Hydrogen in a hard sphere with a cubic field

In atomic units and without spin, H = ½p² − 1/r + 0.02(x⁴ + y⁴ + z⁴ − 3x²y² − 3y²z² − 3z²x²) in the continuum ball r < 3, with ψ = 0 at its wall. Enclose E, the lowest level with L_z ≡ 1 mod 4 and odd parity in z. Levels are counted within that sector.

Bounds are rounded outwards (lower ones and floors down, upper ones up). Gaps come from the printed numbers.

Split off U = 0.02(x⁴ + y⁴ + z⁴ − 3x²y² − 3y²z² − 3z²x²), which is at least −1.08 in the ball. The rest separates, and local energies bound its first levels:
level | orbital (m) | at least | with U = −1.08
1 | 3d (1) | 1.292 | 0.212
2 | 5g (−3) | 3.237 | 2.157
3 | 5g (1) | 3.237 | 2.157
4 | 4d (1) | 3.909 | 2.829
5 | 7i (−3) | 5.689 | 4.609

Try f = r²(3 − r)Y(2, 1), where Y(ℓ, m) are normalized spherical harmonics with Condon–Shortley signs.
  (x⁴ + y⁴ + z⁴ − 3x²y² − 3y²z² − 3z²x²)Y(2, 1) = r⁴[−(4/21)Y(2, 1) + (5√6/231)Y(4, 1) − (5√42/231)Y(4, −3) + (5√30030/6006)Y(6, 5) + (5√455/429)Y(6, 1) + (0.033693)Y(6, −3)], and ⟨r⁴⟩ = 3402/143.
With ⟨½p²⟩ = 2 and ⟨1/r⟩ = 1/2, E ≤ 2 − 0.5 − 0.090629 ≤ 1.410, and the variance is 1.667. Temple's bound E ≥ ⟨H⟩ − variance/(ρ − ⟨H⟩) needs a floor ρ under level 2 but above ⟨H⟩, and 2.157 is one.

To raise it, replace U by sU − 1.08(1 − s), so that every level rises with s. A floor ρ for one level then stays valid at larger s. There, each negative root of (H − ρ)v = μ(H − ρ)²v in a basis gives a floor ρ + 1/μ for one of the levels below (Lehmann). With 168 polynomials, and each s chosen beforehand from their Ritz values:
s | floor used | new floors, from level 1 | seconds, given the matrices
1 | 4.609 for level 5 | 1.222, 3.117, 3.286, 3.840 | 0.009
With ρ = 3.117 as the floor for level 2, the single function f gives about 1.4094 − 1.667/1.708, so E ≥ 0.43. Three orthogonal functions, each normalized, do better:
function | row of H | row of H² | coefficient
r²(3 − r)Y(2, 1) | 1.4094, 0.7881, 0.1416 | 3.6535, 9.3309, 1.4172 | 100
r²(3 − r)(r − 21/10)Y(2, 1) | 0.7881, 4.6552, 0.1366 | 9.3309, 42.5962, 2.3903 | −23
r⁶(3 − r)Y(6, 1) | 0.1416, 0.1366, 7.2453 | 1.4172, 2.3903, 91.1060 | −1
That mixture has ⟨H⟩ ≈ 12916.5497/10530 ≈ 1.2266, ⟨H²⟩ ≈ 16063.8696/10530 ≈ 1.5255 and variance 0.0210, so 1.215 ≤ E ≤ 1.227.

Lehmann's lower bound is Temple's for the best mixture. Here it and Ritz's upper bound use polynomials in r, x, y and z that vanish at the wall, and Δ ≈ 1.90 is the distance to level 2.
degree | functions | Lehmann from 2.157 | Lehmann from 3.117 | Ritz | gap/Δ | seconds, given the matrices
3 | 1 | −0.9 | 0.43 | 1.41 | 0.52 | 0.003
4 | 2 | 1.201 | 1.215 | 1.229 | 0.0074 | 0.003
5 | 5 | 1.202 | 1.215 | 1.227 | 0.0063 | 0.003
6 | 8 | 1.208 | 1.2173 | 1.2257 | 0.0044 | 0.003
7 | 14 | 1.2132 | 1.2187 | 1.2231 | 0.0023 | 0.004
9 | 30 | 1.222151 | 1.222203 | 1.222236 | 1.7e-5 | 0.004
11 | 55 | 1.222212 | 1.2222221 | 1.2222312 | 4.8e-6 | 0.006
13 | 91 | 1.222230360 | 1.222230394 | 1.222230426 | 1.7e-8 | 0.007

The best function has ⟨x⁴ + y⁴ + z⁴ − 3x²y² − 3y²z² − 3z²x²⟩ ≈ −3.85 (f has −4.53), and its largest weights are 0.9982 on Y(2, 1), 8.8e-4 on Y(4, −3), 5.3e-4 on Y(6, 1), 2.0e-4 on Y(6, 5) and 1.3e-4 on Y(4, 1) (uncertified).

Scaling the applied field:
factor | steps in s | level 2's floor before | after | lower | upper
0.1 | 0 | 3.129 | 3.129 | 1.28631 | 1.28632
0.3 | 1 | 2.913 | 3.202 | 1.27295 | 1.27296
0.7 | 2 | 2.481 | 3.088 | 1.24473 | 1.24474
1 | 1 | 2.157 | 3.117 | 1.22223 | 1.22224
1.3 | 1 | 1.833 | 3.079 | 1.19854 | 1.19855